A spin-7 Bose gas with collision energies 6, 9, 0, 2, 5, 6, 6, 1: bounds for all particle numbers

N bosons of spin f = 7 share one spatial mode, so each has 15 states. With n_F the number of pairs of total spin F = 0, 2, 4, 6, 8, 10, 12, 14,
H = 6 n₀ + 9 n₂ + 2 n₆ + 5 n₈ + 6 n₁₀ + 6 n₁₂ + n₁₄.
Bound the ground-state energy E_N for every N, and the energy per pair e = lim 2E_N/N².

After allowing for any numerical error, bounds are rounded outwards (lower ones down, upper ones up), and the certificate's constant and x_F terms down. Gaps and percentages come from the printed numbers.

The energy per pair is linear in the fractions x_F of pairs with each F, and any condensate bounds it from above. In one Zeeman state the x_F are squared Clebsch–Gordan coefficients, and the energies are about 1 for |7⟩, 3.407 for |6⟩, 3.978 for |5⟩, 3.972 for |4⟩, 3.377 for |3⟩, 2.853 for |2⟩, 3.809 for |1⟩ and 3.777 for |0⟩. The lowest has x = (0, 0, 0, 0, 0, 0, 0, 1). Among all superpositions of two Zeeman states, the following have the two lowest interior minima. The state √p |3⟩ + √(1 − p) |1⟩ has at most 3.377373 p² + 3.809047 (1 − p)² + 2.435070 p(1 − p), which is at most 2.39557 at p = 0.545. The state √p |4⟩ + √(1 − p) |2⟩ has at most 3.971850 p² + 2.852751 (1 − p)² + 4.039455 p(1 − p), which is at most 2.60360 at p = 0.299. A search over all 15 amplitudes finds nothing below the best of these, so e ≤ 1.00000, with x ≈ (0, 0, 0, 0, 0, 0, 0, 1.000).

For k = 1, …, 14, the rank-k multipole's square, N + 2 Σ R_k(F) n_F with the 6j symbol R_k(F) = 15{7 7 F; 7 7 k}, isn't negative. So G_k = Σ R_k(F) x_F ≥ −1/(N − 1), which tends to 0. Minimizing over the x_F under such conditions bounds e from below. Start from e ≥ 0 at x₄ = 1, and each time impose the violated one that gains most. Only the closest runners-up are named, and bounds come from the unrounded minima.
1. G₁₁ ≈ −x₀ + 0.4559 x₂ − 0.2299 x₄ − 0.0426 x₆ + 0.3713 x₈ + 0.1123 x₁₀ + 0.0069 x₁₂ + 5×10⁻⁵ x₁₄ is −0.230 there. Imposing G₁₁ ≥ 0 gives e ≥ 0.99979, at x₄ ≈ 0.000205 and x₁₄ ≈ 0.999795. In its place, G₉ (which was −0.28) would give 0.99452, G₆ (which was −0.43) would give 0.88614 and G₁₂ (which was −0.18) would give 0.61958.
2. G₁₂ ≈ x₀ − 0.2668067 x₂ − 0.1796034 x₄ + 0.4001548 x₆ + 0.2117282 x₈ + 0.0295762 x₁₀ + 0.0011129 x₁₂ + 0.0000052 x₁₄ is −3.16×10⁻⁵ there. Imposing G₁₂ ≥ 0 gives e ≥ 0.99988, at x₄ ≈ 0.0002, x₆ ≈ 0.0001 and x₁₄ ≈ 0.9997.
All 14 now hold. As Σ x_F = 1,
6 x₀ + 9 x₂ + 2 x₆ + 5 x₈ + 6 x₁₀ + 6 x₁₂ + x₁₄ ≥ 0.999881 + 2.21298 G₁₁ + 2.73475 G₁₂ + 4.478349 x₀ + 7.72091 x₂ + 2.599467 x₈ + 4.670823 x₁₀ + 4.981804 x₁₂,
so for every N, 0.999881 N(N − 1) − 4.94773 N ≤ 2E_N ≤ N(N − 1). This certificate is rounded.

Unrounded, the best condensate has, for k ≤ 8, G₁ ≈ 0.88, G₂ ≈ 0.67, G₃ ≈ 0.45, G₄ ≈ 0.26, G₅ ≈ 0.13, G₆ ≈ 0.055, G₇ ≈ 0.020, G₈ ≈ 0.0061. Its excess of 0.000119 over 0.999881 comes from the certificate's terms (multiplier times value in the unrounded state), led by 2.21298·4.71×10⁻⁵ for G₁₁ (88%) and 2.73475·5.23×10⁻⁶ for G₁₂ (12%).

Any q of the bosons have at least the q-particle ground energy, so that energy per pair also bounds e. It can be taken for the plain H, or after subtracting the best multiples of the G_k.
q | levels | e ≥, plain | e ≥, with G_k | gap | time
2 | 8 | 0.00000 | 0.99988 | 0.0041% | 2 ms
3 | 32 | 0.99999 | 0.99999 | 0.00035% | 30 ms
4 | 126 | 0.99999 | 0.99999 | 0.00035% | 80 ms
Gaps are shares of 467/120 − 1.00000, the gain over the mean pair energy. So 0.99999 ≤ e ≤ 1.00000, with the lower bound from the row q = 3, whose own certificate isn't printed.

At finite N, the bounds on E_N are:
N | ≥ (same certificate) | ≥ (linear program at this N) | ≤ (diagonalization) | ≤ (condensate)
4 | −3.9 | 1.7 | 6.0 | 6.0
5 | −2.4 | 3.7 | 10.0 | 10.0
6 | 0.1 | 7.1 | 15.0 | 15.0
8 | 8.2 | 16.5 | 28.0 | 28.0